Which solvable potential comes closest to a Cornell potential with a Gaussian contact term for charmonium?

In the continuum in three dimensions, H = −0.625∇² + V(r), in GeV and GeV⁻¹, for two quarks of mass 1.6, with V(r) = −0.5/r + 0.18r − 0.6e^(−r²). With n radial nodes, bound the levels (n = 1, ℓ = 0), (n = 0, ℓ = 2), (n = 1, ℓ = 1) and (n = 2, ℓ = 0) by pointwise comparison with solvable potentials. Errors, in brackets, are relative to the kinetic energy.

Bounds are rounded outwards (lower ones down, upper ones up). Errors and the gap come from the printed numbers.

Let U be V plus the centrifugal term. If U − W ≥ c everywhere, min–max puts each level above c plus W's level, and U − W ≤ c puts it below. Each c is proved in interval arithmetic, for rounded parameters. Only some of the forms tried are listed. On each side the last is the best, leaving aside any that barely improves on a simpler one. Errors are measured from the middle of the node count's interval.

For n = 1, ℓ = 0, U = −0.5/r + 0.18r − 0.6e^(−r²), and a validated node count gives 0.8629 < E < 0.8630, with a kinetic energy near 0.468.
- The Coulomb form, W = 0.625[s(s − 1)/r² − b/r], has the level 0.625[−b²/(2n + 2s)²]. With s = 1 and b = 2.94: W = −1.8375/r and U − W ≥ 0.9809, tightest at r ≈ 2.7. Adding 0.625[−(2.94/4)²] ≈ −0.3376 gives E ≥ 0.643 (47%).
- The Pöschl–Teller form, W = 0.625[α²s(s − 1)/sinh²(αr) − α²b(b + 1) sech²(αr)], has the level 0.625[−α²(b − s − 2n)²] if b > s + 2n. With α = 0.4, s = 0.74 and b = 3.86: W = −0.01924/sinh²(0.4r) − 1.87596 sech²(0.4r) and U − W ≥ 0.8807, tightest at r ≈ 0.43 and 4.0. Adding 0.625[−(0.4·1.12)²] ≈ −0.1254 gives E ≥ 0.755 (23%).
- From below, the search found no gain from moving s away from 1 in the Coulomb form.
- The oscillator form, W = 0.625[s(s − 1)/r² + b²r²], has the level 0.625[b(4n + 2s + 1)]. With s = 1 and b = 0.199: W = 0.024750625r² and U − W ≤ 0.2004, tightest at r ≈ 4.2. Adding 0.625[0.199·7] ≈ 0.87063 gives E ≤ 1.072 (45%).
- The trigonometric Rosen–Morse form, W = 0.625[s(s − 1)α²/sin²(αr) − bα cot(αr)], has the level 0.625[−b²/(2n + 2s)² + α²(n + s)²] inside a wall at π/α. With α = 0.38, s = 1.23 and b = 2.18: W = 0.025531725/sin²(0.38r) − 0.51775 cot(0.38r) and U − W ≤ 0.6004, tightest at r ≈ 0.49 and 4.5. Adding 0.625[0.8474² − (2.18/4.46)²] ≈ 0.2995 gives E ≤ 0.900 (7.9%).
- From above, the search found no gain from moving s away from 1 in the oscillator form.
The gap is 31%. This is how far the two best curves lie from U:
r | 0.47 | 1.5 | 3.8 | 5.1 | 6.5
probability inside r | 2% | 15% | 49% | 85% | 98%
Pöschl–Teller, below | 0.008 | 0.375 | 0.003 | 0.063 | 0.254
trigonometric Rosen–Morse, above | 0.002 | 0.007 | 0.008 | 0.009 | 0.225

For n = 0, ℓ = 2, U = −0.5/r + 0.18r − 0.6e^(−r²) + 3.75/r², and a validated node count gives 1.02428 < E < 1.02429, with a kinetic energy near 0.436.
- Coulomb, with s = 3 and b = 4.79: W = 3.75/r² − 2.99375/r and U − W ≥ 1.3399, tightest at r ≈ 3.7. Adding 0.625[−(4.79/6)²] ≈ −0.3983 gives E ≥ 0.941 (19%).
- Pöschl–Teller, with α = 0.15, s = 2.69 and b = 10.2: W = 0.06392953125/sinh²(0.15r) − 1.6065 sech²(0.15r) and U − W ≥ 1.81363, tightest at r ≈ 4.8. Adding 0.625[−(0.15·7.51)²] ≈ −0.79313 gives E ≥ 1.0205 (0.87%).
- Oscillator, with s = 3 and b = 0.201: W = 3.75/r² + 0.025250625r² and U − W ≤ 0.1917, tightest at r ≈ 4.1. Adding 0.625[0.201·7] ≈ 0.8794 gives E ≤ 1.072 (11%).
- Trigonometric Rosen–Morse, with α = 0.25, s = 3.67 and b = 4.82: W = 0.38276953125/sin²(0.25r) − 0.753125 cot(0.25r) and U − W ≤ 0.77551, tightest at r ≈ 2.7 and 5.2. Adding 0.625[0.9175² − (4.82/7.34)²] ≈ 0.25661 gives E ≤ 1.0322 (1.8%).

For n = 1, ℓ = 1, U = −0.5/r + 0.18r − 0.6e^(−r²) + 1.25/r², and a validated node count gives 1.1761 < E < 1.1762, with a kinetic energy near 0.513.
- Coulomb, with s = 2 and b = 4.84: W = 1.25/r² − 3.025/r and U − W ≥ 1.3483, tightest at r ≈ 3.7. Adding 0.625[−(4.84/6)²] ≈ −0.4067 gives E ≥ 0.941 (46%).
- Pöschl–Teller, with α = 0.14, s = 1.46 and b = 11.7: W = 0.0082271/sinh²(0.14r) − 1.8202275 sech²(0.14r) and U − W ≥ 1.9862, tightest at r ≈ 1.5 and 5.9. Adding 0.625[−(0.14·8.24)²] ≈ −0.8317 gives E ≥ 1.154 (4.3%).
- Oscillator, with s = 2 and b = 0.179: W = 1.25/r² + 0.020025625r² and U − W ≤ 0.2994, tightest at r ≈ 5.0. Adding 0.625[0.179·9] ≈ 1.0069 gives E ≤ 1.307 (26%).
- Trigonometric Rosen–Morse, with α = 0.3, s = 2.22 and b = 2.89: W = 0.1523475/sin²(0.3r) − 0.541875 cot(0.3r) and U − W ≤ 0.7457, tightest at r ≈ 1.5 and 5.8. Adding 0.625[0.966² − (2.89/6.44)²] ≈ 0.4574 gives E ≤ 1.204 (5.4%).

For n = 2, ℓ = 0, U = −0.5/r + 0.18r − 0.6e^(−r²), and a validated node count gives 1.3105 < E < 1.3106, with a kinetic energy near 0.570.
- Coulomb, with s = 1 and b = 4.78: W = −2.9875/r and U − W ≥ 1.3382, tightest at r ≈ 3.7. Adding 0.625[−(4.78/6)²] ≈ −0.3967 gives E ≥ 0.941 (65%).
- Pöschl–Teller, with α = 0.26, s = 0.7 and b = 6.85: W = −0.0088725/sinh²(0.26r) − 2.271888125 sech²(0.26r) and U − W ≥ 1.3642, tightest at r ≈ 0.44 and 5.7. Adding 0.625[−(0.26·2.15)²] ≈ −0.1953 gives E ≥ 1.168 (25%).
- Oscillator, with s = 1 and b = 0.164: W = 0.01681r² and U − W ≤ 0.3924, tightest at r ≈ 5.8. Adding 0.625[0.164·11] ≈ 1.1275 gives E ≤ 1.520 (37%).
- Trigonometric Rosen–Morse, with α = 0.3, s = 1.39 and b = 2.84: W = 0.030493125/sin²(0.3r) − 0.5325 cot(0.3r) and U − W ≤ 0.8456, tightest at r ≈ 0.72 and 6.5. Adding 0.625[1.017² − (2.84/6.78)²] ≈ 0.5368 gives E ≤ 1.383 (13%).

By these comparisons, the step from (n = 1, ℓ = 0) up to (n = 0, ℓ = 2) is between 0.12 and 0.28, which proves their order.